Bounds on ground-state correlations in the extended Hubbard model on the sawtooth chain at n = 1

Spin-½ electrons move on an infinite one-dimensional lattice with sites A and B in each cell. Each cell's bonds, with the far end's cell offset in brackets, are of two types:
  α (base): A–A(1), with t = 1
  β (teeth): A–B, B–A(1), with t = 1.5
Coordination numbers are 4 for A, and 2 for B.

  H = Σ_bonds [−t T_ij + V q_i q_j] + Σ_sites (U/2) q_i²,

with T_ij = Σ_σ (c†_iσ c_jσ + h.c.) and q_i = n_i − 1. Here V = 1 and U = 4. There is n = 1 electron per site, and e is the ground-state energy per site. What can be proved about ⟨q(B0)²⟩ and ⟨q(A0) q(B0)⟩ and about other local means, in any ground state averaged over the translations and point symmetries of H? Sites are named by position, so B1 is site B of cell 1.

Bounds and proved ranges are rounded outwards (lower ends down, upper ends up). Percentages and ratios come from the printed numbers.

Averaging also over spin rotations changes none of the means bounded here. The state's expectation values (moments) have the given density, and obey four more kinds of constraint. Minimizing and maximizing a mean over all symmetric moments that do so is a semidefinite program, whose dual certifies the range.

Positivity: ⟨O†O⟩ ≥ 0 for every O on one bond, and for all linear combinations of the following. Operators are taken from windows: those of radius 0 to 3, counted in bonds, around the site B0 hold 1, 3, 7 and 11 sites. The largest supplies c_i; b_i. That of radius 1 supplies S_i; {n_i, n_i²}; c_i c_i; c†_i c_j; c_i c_j; q_i c_j; S_i c_j; c†_i c_j c_j; S_i S_j; c†_i c_j c_k; S_i b_j; q_i q_j c_k. Here a pair i, j is a bond; a triple i, j, k is any three connected sites; b_iσ = (2n_i,−σ − 1)c_iσ; S is the spin. Adjoints and all spin components are included. Positivity is also imposed for all O on the sites A0 B0 A1, B0 A1 B1, A0 A1 B1 and A0 A1 A2. These involve 472 moments and give e ≥ −1.4402.

Energy: a ground state lies below every trial state. Uncorrelated sites, filled at random so as to minimize just the on-site terms, have energy 0. A Hartree–Fock state with no appreciable local spins and about equal densities on equivalent sites gives e ≤ −1.2970. Matrix-product states of bond dimension 16 and 40 give e ≤ −1.3916 and −1.3918. So the moments' energy is held below −1.3918.

Stationarity: ⟨[H, O]⟩ = 0 for every number-conserving O. A search among O of low degree gave seven independent equations with no new moments, raising the bound to −1.4399. An example follows. We write X_ij = Σ_σ (c†_iσ c_jσ + h.c.)(n_i,−σ − ½).
O = Σ_σ c†_iσ c_jσ − h.c., with i = B1, j = A1, gives after merging equivalent terms
  −3⟨q(A1)⟩ + 3⟨q(B1)⟩ + ⟨T(A1,B1)⟩ − 3⟨X(A1,B1)⟩ + 3⟨X(B1,A1)⟩ − 1.5⟨T(A1,A2)⟩ + ⟨T(A0,B1)⟩ + 1.5⟨T(B0,B1)⟩ − ⟨q(A0) T(A1,B1)⟩ − ⟨q(B0) T(A1,B1)⟩ = 0.
From the best trial state's unrounded means these terms are about 0.27, 0.27, 1.15, 0.19, 0.24, −0.85, −0.33, −0.78, 0.06 and −0.22, which cancel to two decimals. Without stationarity, the moments found at the lowest and highest ⟨q(B0)²⟩ make it −0.27 and 0.20.

Stability: the state is a ground state of H − μN for some chemical potential μ, so ⟨O†[H − μN, O]⟩ ≥ 0. This is imposed for linear combinations of one-site operators from the window of radius 1. Since μ is unknown, they have to conserve N. For Hermitian O it is the sum rule ⟨[O, [H, O]]⟩ ≥ 0:
  O = q(B0) gives 3⟨T(A0,B0)⟩ ≥ 0.

The table has the proved ranges as constraints are added, and then as some are weakened again.
constraints | ⟨q(B0)²⟩ | ⟨q(A0) q(B0)⟩ | seconds
single bonds and energy | 0.014 to 0.958 | −0.943 to 0.277 | <0.1
positivity and energy | 0.227 to 0.454 | −0.231 to −0.091 | 2
+ stationarity | 0.270 to 0.418 | −0.208 to −0.107 | 2
+ stability | 0.270 to 0.418 | −0.208 to −0.107 | 2
all four, with the mean-field ceiling −1.2970 | 0.226 to 0.493 | −0.257 to −0.075 | 2
no energy ceiling | 0.000 to 1.000 | −0.779 to 1.000 | 1
no energy ceiling and no stability | 0.000 to 1.000 | −0.824 to 1.000 | 1
For ⟨q(B0)²⟩, stationarity narrows the range by 35%. With no ceiling it is 6.8 times as wide. For ⟨q(A0) q(B0)⟩, stationarity narrows the range by 28%. With no ceiling it is 18 times as wide.

With all constraints, and P_ij = c†_i↑ c†_i↓ c_j↓ c_j↑ + h.c., the proved ranges are these, beside uncertified values.
mean | bonds apart | proved range | best trial state | mean field
⟨q(A0)⟩ | 0 | −0.140 to 0.015 | −0.091 | −0.117
⟨q(B0)⟩ | 0 | −0.015 to 0.140 | 0.091 | 0.117
⟨q(B0)²⟩ | 0 | 0.270 to 0.418 | 0.369 | 0.507
⟨q(A0)²⟩ | 0 | 0.304 to 0.471 | 0.415 | 0.507
⟨T(A0,B0)⟩ | 1 | 1.003 to 1.218 | 1.149 | 1.206
⟨T(A0,A1)⟩ | 1 | 0.232 to 0.776 | 0.568 | 0.584
⟨S(A0)·S(B0)⟩ | 1 | −0.276 to −0.132 | −0.179 | −0.136
⟨S(A0)·S(A1)⟩ | 1 | −0.126 to 0.084 | −0.024 | −0.032
⟨q(A0) q(B0)⟩ | 1 | −0.208 to −0.107 | −0.146 | −0.195
⟨q(A0) q(A1)⟩ | 1 | −0.182 to 0.026 | −0.044 | −0.029
⟨P(A0,A1)⟩ | 1 | −0.092 to 0.110 | 0.024 | 0.043
⟨P(A0,B0)⟩ | 1 | 0.070 to 0.173 | 0.118 | 0.182

The sign of the spin correlation is antiferromagnetic for ⟨S(A0)·S(B0)⟩, and left open for ⟨S(A0)·S(A1)⟩. The ranges prove, for instance, ⟨T(A0,B0)⟩ > ⟨T(A0,A1)⟩ and ⟨S(A0)·S(A1)⟩ > ⟨S(A0)·S(B0)⟩. They exclude the mean-field value of ⟨q(B0)²⟩, ⟨q(A0)²⟩ and ⟨P(A0,B0)⟩. The energy itself is known to 3.5% of the 1.3918 gained over the uncorrelated sites: −1.4399 ≤ e ≤ −1.3918.